Replacing the long-range repulsion in a C₁₂H₁₀ non-Kekulé diradical with one square and one hexagon by a short-range lower bound

The molecule is C₁₂H₁₀, with the SMILES [CH2]C(=C)c1cc([CH2])cc2c1C=C2. Its 12 carbons, numbered in that order, have one π orbital each, and the 13 bonds are 1–2–3, 4–5–6–7, 8–9–10–11–12, 2–4, 4–10, 6–8 and 9–12. The Hamiltonian is H = −t Σ hᵢⱼ + U Σ nᵢ↑nᵢ↓ + Σ Vᵢⱼ(nᵢ − 1)(nⱼ − 1), where hᵢⱼ = Σσ (c†ᵢσ cⱼσ + h.c.) hops along a bond. Here t = 2.4 eV and U = 11.26 eV. The geometry is idealized as flat, with bonds of 1.4 Å, regular rings, radial bonds from the rings and 120° angles in the chains; 1–2–4–5 is trans. The last sum has each pair of atoms once. At r Å apart, Vᵢⱼ is Ohno's form U/√(1 + (Ur/14.4)²) rounded to 0.01 eV, which at the shortest distances gives 7.59 eV at 1.40 Å, 6.11 eV at 1.98 Å and 5.25 eV at 2.425 Å.

E₀ is the lowest energy of this finite Pariser–Parr–Pople model with 12 π electrons. How much of the repulsion can a short-range model keep, while staying below it as an operator?

Bounds are rounded outwards (lower ones down, upper ones up), and the uniform repulsion W is rounded down. Errors come from the printed numbers.

Up to one-body terms the repulsion is ½Σᵢⱼ Vᵢⱼnᵢnⱼ, with Vᵢᵢ = U. Some of its rows are:
atom 1: 11.26, 7.59, 5.25, 5.25, 3.67, 2.87, 2.31, 2.77, 3.28, 4.68, 4.26, 3.12
atom 2: 7.59, 11.26, 7.59, 7.59, 5.25, 3.67, 2.87, 3.28, 3.67, 5.25, 4.01, 3.16
atom 3: 5.25, 7.59, 11.26, 5.25, 4.68, 3.28, 2.77, 2.77, 2.87, 3.67, 2.93, 2.47
atom 4: 5.25, 7.59, 5.25, 11.26, 7.59, 5.25, 3.67, 4.68, 5.25, 7.59, 4.81, 4.01
atom 5: 3.67, 5.25, 4.68, 7.59, 11.26, 7.59, 5.25, 5.25, 4.68, 5.25, 3.57, 3.37
atom 6: 2.87, 3.67, 3.28, 5.25, 7.59, 11.26, 7.59, 7.59, 5.25, 4.68, 3.37, 3.57

Put xᵢ = nᵢ − 1, so that Σxᵢ = 0; all eigenvalues below are on such neutral vectors. If V − W is positive semidefinite on them, dropping ½x·(V − W)x can only lower the energy. This is Onsager's argument, and it leaves the repulsion W and a one-body potential. The simpler model's ground state, tried in the full H, also gives an upper bound. A uniform on-site W can be as large as V's least eigenvalue, 1.579 eV, whose charge pattern is (0.08, −0.27, 0.10, 0.47, −0.29, 0.28, −0.05, −0.26, 0.39, −0.47, 0.22, −0.19). With W = 1.57 eV, the dropped term's mean in H's numerical ground state is spread over V's eigenvectors as follows.

eigenvalue v | ⟨x²⟩ along it | ½(v − 1.57)⟨x²⟩
1.579 | 0.7284 | 0.003
2.119 | 0.5819 | 0.160
2.296 | 0.5487 | 0.199
3.069 | 0.4963 | 0.372
3.831 | 0.4843 | 0.548
4.479 | 0.3311 | 0.482
6.002 | 0.2537 | 0.562
6.617 | 0.2065 | 0.521
8.113 | 0.1807 | 0.591
15.890 | 0.1084 | 0.776
17.581 | 0.0553 | 0.443

A small semidefinite program then chooses, for each of three ranges, a W that is positive semidefinite on neutral vectors and makes that mean nearly least, and V − W ⪰ 0 is checked exactly after rounding. The longest-ranged W is not shown. The table has each entry where some W isn't 0.

atom or pair | V | W on-site | W up to one bond
1 | 11.26 | 5.47 | 5.04
2 | 11.26 | 0.28 | 3.98
3 | 11.26 | 4.86 | 4.93
4 | 11.26 | 1.20 | 3.90
5 | 11.26 | 2.57 | 4.30
6 | 11.26 | 0.11 | 4.00
7 | 11.26 | 5.83 | 5.37
8 | 11.26 | 3.55 | 4.21
9 | 11.26 | 0.18 | 3.65
10 | 11.26 | 1.33 | 3.52
11 | 11.26 | 2.26 | 4.14
12 | 11.26 | 2.95 | 4.88
1–2 | 7.59 | 0 | 1.36
2–3 | 7.59 | 0 | 1.21
2–4 | 7.59 | 0 | 1.10
4–5 | 7.59 | 0 | 1.24
4–10 | 7.59 | 0 | 1.07
5–6 | 7.59 | 0 | 1.27
6–7 | 7.59 | 0 | 1.49
6–8 | 7.59 | 0 | 1.09
8–9 | 7.59 | 0 | 1.21
9–10 | 7.59 | 0 | 0.79
9–12 | 7.59 | 0 | 1.09
10–11 | 7.59 | 0 | 0.93
11–12 | 7.59 | 0 | 1.32

Each interacting model's energy is certified by Barta's inequality in Lieb's cone of spin-reflection-positive states, in about 7.1 s. The best determinant found, which breaks spin symmetry with |n↑ − n↓| up to 0.69, gives −23.599 eV, which is 1.364 eV above the last row's upper bound. Errors are measured from that bound, as shares of this correlation energy.

W | largest eigenvalue of V − W | dropped term's mean in H's state | Σ⟨nᵢ↑nᵢ↓⟩ in the simpler model | E₀ ≥ | E₀ ≤ | lower bound's error
none (Hartree) | 17.58 | 7.777 | degenerate | −34.752 | – | 718%
uniform on-site | 16.01 | 4.657 | 2.49 | −30.591 | −23.576 | 413%
on-site | 15.14 | 3.465 | 2.27 | −29.034 | −24.146 | 298%
up to one bond | 11.11 | 1.616 | 2.15 | −26.757 | −24.736 | 132%
up to two bonds | 6.65 | 0.724 | 2.05 | −25.725 | −24.922 | 56%
all of V | 0.00 | 0.000 | 1.99 | −24.964 | −24.963 | –

Cutting V off in the fluctuations x, while keeping the one-body potential, isn't safe. Taking U alone or U and the bonds' Vᵢⱼ as W leaves least eigenvalues of −9.68 and −11.31 eV in V − W, and gives energies of about −14.764 and −39.624 eV, the first of which is above E₀.